Stability against breakup of charges (−3, +4, +3, −3) of masses (10, 2, 2, 1)

Four point charges move in continuous three-dimensional space, with H = Σ pᵢ²/2mᵢ + Σᵢ<ⱼ qᵢqⱼ/rᵢⱼ and ħ = 1. Particles 1 to 4 have charges −3, +4, +3, −3 and masses 10, 2, 2, 1. E is the bottom of the spectrum, at zero total momentum. Labels such as 12 name groups of particles. Is there a bound state, and by how much?

All bounds are rounded outwards (lower ones down, upper ones up). Percentages come from the printed numbers and, except the first trial function's, are rounded down.

By the HVZ theorem the continuum starts at the lowest breakup into two fragments. A trial energy proves binding only against lower bounds on those. A fragment with no attraction counts as 0, and a pair with attraction −g/r and ν = 1/mᵢ + 1/mⱼ has −g²/(2ν). Triples are bounded below by a verified local energy (Barta) or by their pairs. Upper bounds come from Gaussians or from their own breakups. Rounded outwards:
12: g = 12, ν = 0.6, energy −120
13: g = 9, ν = 0.6, energy −67.5
24: g = 12, ν = 1.5, energy −48
34: g = 9, ν = 1.5, energy −27
123: [−120.2445, −120.0000], not shown to be below its pair 12
124: [−124.8026, −124.4611], at least 3.7% below its pair 12
134: [−67.6077, −67.5000], not shown to be below its pair 13
234: [−48.0896, −48.0000], not shown to be below its pair 24

The breakups are:
fragments | their charges | energy
12 + 34 | +1, 0 | −147
124 + 3 | −2, +3 | [−124.8026, −124.4611]
123 + 4 | +4, −3 | [−120.2445, −120.0000]
13 + 24 | 0, +1 | −115.5
134 + 2 | −3, +4 | [−67.6077, −67.5000]
234 + 1 | +4, −3 | [−48.0896, −48.0000]
14 + 23 | −6, +7 | 0
The lowest is 12 + 34.

A first trial function is exp(−Σ aᵢⱼrᵢⱼ²), with a₁₂ = 110, a₁₃ = 0.43, a₂₄ = 0.12, a₃₄ = 10 and the rest zero. Its kinetic energy is (3/2)Σaν ≈ (3/2)(110 × 0.6 + 0.43 × 0.6 + 0.12 × 1.5 + 10 × 1.5) ≈ 122.2. Each ⟨1/r⟩ is √(8/(πΩ)), where Ω is the pair's resistance in a network of conductances aᵢⱼ: Ω₁₂ = 0.009083, Ω₁₃ = 1.823, Ω₁₄ = 1.879, Ω₂₃ = 1.828, Ω₂₄ = 1.884, Ω₃₄ = 0.09907. The potential energy is −12 × 16.74 − 9 × 1.182 + 9 × 1.164 + 12 × 1.180 − 12 × 1.163 − 9 × 5.070 ≈ −246.5. The total, about −124.3, is 15% short of −147.0000.

Sums of such Gaussians, with every aᵢⱼ locally optimized as a random search adds terms, under a growing cap on their widths, give in ball arithmetic the upper bounds U. Margins are relative, and rounded down.
Gaussians | U | margin below −147.0000 | seconds
1 | −124.73 | −15.2% | 0.06
3 | −142.43 | −3.11% | 0.2
8 | −146.59 | −0.279% | 0.7
20 | −146.9801 | −0.0136% | 1.5
60 | −146.9976 | −0.00164% | 3.2
200 | −146.9987 | −8.85×10⁻⁴% | 12

The best U stays 0.0013 above the fragments' upper bound, with ⟨r₂₄⟩ = 20 in the last trial state. So no binding is found, though these bounds don't exclude it. A separate splitting of H into triples gives E ≥ −156.93, so the binding energy is at most 9.93.